Proving the ground-state spin of a five-site cluster with seven bonds as the repulsion varies

The five sites have one orbital each, and the seven bonds are 1–2–3–4–5, 2–4, 2–5 and 3–5. The Hamiltonian is H = −t Σ hᵢⱼ + U Σ nᵢ↑nᵢ↓, where hᵢⱼ = Σσ (c†ᵢσ cⱼσ + h.c.) hops along a bond. Here t = 1, so energies are in units of t.

E(S) is the finite model's lowest energy with seven electrons and total spin S. Which spin is lowest at each point of 0.5 ≤ U ≤ 2?

Lower bounds are rounded down, intervals where the spin is proved are rounded inwards, and those that contain a crossing outwards. Percentages come from the printed intervals.

The one-electron levels are −3.086, −0.428, 1 (twice) and 1.514, so seven free electrons leave an open shell, with three in the two orbitals at 1. Values on a grid prove nothing in between, but each E is a minimum of functions linear in U, and so is concave. It therefore lies above the chord through any two lower bounds, between their points, and below the straight line ⟨H(U)⟩ of any one trial state, whose slope is that state's number of doubly occupied sites. The lower bounds below come from verified Cholesky factorizations (the numbers of multiplets are 40 for S = 1/2 and 10 for S = 3/2; 0.04 s in all), and the lines from the lowest state at each point, rounded upwards.

U | E(1/2) ≥ | line above E(1/2) | E(3/2) ≥ | line above E(3/2)
0.5 | −2.8112 | −4.0067 + 2.3913U | −2.5142 | −3.5141 + 2.0001U
1.44 | −0.6333 | −3.8736 + 2.2504U | −0.6342 | −3.5141 + 2.0001U
1.5 | −0.4985 | −3.863 + 2.2431U | −0.5142 | −3.5141 + 2.0001U
2 | 0.6095 | −3.773 + 2.1914U | 0.4858 | −3.5141 + 2.0001U

The points were chosen one at a time, each near the middle of a long stretch that was still open. Using every interval's chords and the lines from its two ends, they decide this much:

point added | proved | share of the range left open
0.5 and 2 | S = 1/2 on (0.5, 1.35); S = 3/2 on (1.56, 2) | 14%
1.5 | S = 1/2 on (0.5, 1.434); S = 3/2 on (1.451, 2) | 1.1%
1.44 | S = 1/2 on (0.5, 1.435); S = 3/2 on (1.438, 2) | 0.20%

The doublet and the quartet cross somewhere in 1.435 ≤ U ≤ 1.438. At U = 1.44 their lines' slopes are 2.2504 and 2.0001, so raising U favours the quartet.